Particular solutions in a convex heptagon

The vertices are A(2, 0), B(6, 0), C(8, 2), D(5, 6), E(1, 6), F(0, 2) and G(0, 1), anticlockwise. Enclose the lowest eigenvalues of the continuum −∇² with hard walls.

Bounds are rounded outwards (lower ones down, upper ones up), and the relative error ε is rounded up.

In polar coordinates about a corner, with θ = 0 on the next side and continuous across the polygon, write [ν] = J_ν(0.721r) sin νθ. If ν is a multiple of 180°/angle, this vanishes on both adjacent sides. The sum u of the terms below solves −∇²u = 0.721²u exactly, and is fitted to be small on the walls. Every fit starts from an accurate finite-element estimate of the level.

corner | angle | terms | r, θ at (3.5, 3) | value there
A | 153.43° | 0.37[1.173] + 1.5[2.346] | 3.354, 63.4° | 0.462
B | 135° | 2.57[4/3] − 2.46[8/3] | 3.905, 84.8° | 1.771
C | 98.13° | −1.42[1.834] | 4.610, 40.6° | −0.638
D | 126.87° | 2.1[1.419] − 1.68[2.838] | 3.354, 63.4° | 1.118
E | 104.04° | 0.44[1.730] + 1.32[3.460] | 3.905, 53.8° | 0.195
F | 165.96° | −1.91[1.085] + 2.26[2.169] − 0.34[3.254] | 3.640, 105.9° | −1.560
G | 116.57° | −0.47[1.544] − 3.73[3.088] | 4.031, 56.3° | −0.341

side | u at its midpoint, corner by corner | proved bound on its size along the side
AB | −0.378 + 0.538 + 0.342 + 0.251 − 0.742 = 0.011 | 0.030
BC | 0.3210 + 0.6484 − 0.3976 + 0.7538 − 1.3200 = 0.0056 | 0.018
CD | 0.5168 + 0.0508 − 0.4353 + 0.2610 − 0.3882 = 0.0051 | 0.017
DE | −0.127 − 0.333 − 0.069 − 1.017 + 1.551 = 0.005 | 0.030
EF | −0.554 + 0.371 + 0.274 − 0.286 + 0.206 = 0.011 | 0.027
FG | −0.091 + 0.545 + 0.339 − 0.820 + 0.042 = 0.015 | 0.027
GA | 0.373 + 0.099 − 0.624 + 0.417 − 0.249 = 0.016 | 0.021

On the disc of radius 3 about (3.5, 3), the angular mean of u is 1.007 J₀(0.721r), whose square integrates to 1.007²π×3²(J₀² + J₁²), with J₀ = 0.131 and J₁ = 0.561 at the rim. So ‖u‖ ≥ 3.08. Then ε = (wall maximum)√area/‖u‖ ≤ 0.030√37/3.08 ≤ 0.060, and Moler–Payne puts a level between 0.721²/(1 ± ε), in [0.490, 0.554]. It is λ₁, since finite elements prove λ₂ ≥ 1.18. Longer sums, with the wavenumber refitted, give:

terms | relative error ε | lower | upper | time
16 | 0.050 | 0.497 | 0.550 | 0.2 s
24 | 0.013 | 0.516 | 0.531 | 0.3 s
32 | 0.00088 | 0.52314 | 0.52408 | 0.3 s
40 | 5.0×10⁻⁵ | 0.523583 | 0.523636 | 0.4 s
48 | 7.0×10⁻⁶ | 0.5236061 | 0.5236135 | 0.5 s

With one corner left out and all 32 terms placed at the others, ε is 0.020 without A (ν = 1.173), 0.020 without D (ν = 1.419), 0.018 without B (ν = 4/3), 0.0074 without F (ν = 1.085), 0.0058 without G (ν = 1.544), 0.0048 without E (ν = 1.730) and 0.0018 without C (ν = 1.834).

Higher levels are enclosed in the same way, and numbered by finite-element bounds on their neighbours.

level | the one before ≤ | the next ≥ | ε, 48 terms | enclosure
2 | 0.524 | 1.40 | 2.0×10⁻⁵ | 1.195912 to 1.195960
3 | 1.20 | 2.11 | 2.0×10⁻⁵ | 1.414611 to 1.414669
4 | 1.42 | 2.31 | 0.00018 | 2.14812 to 2.14890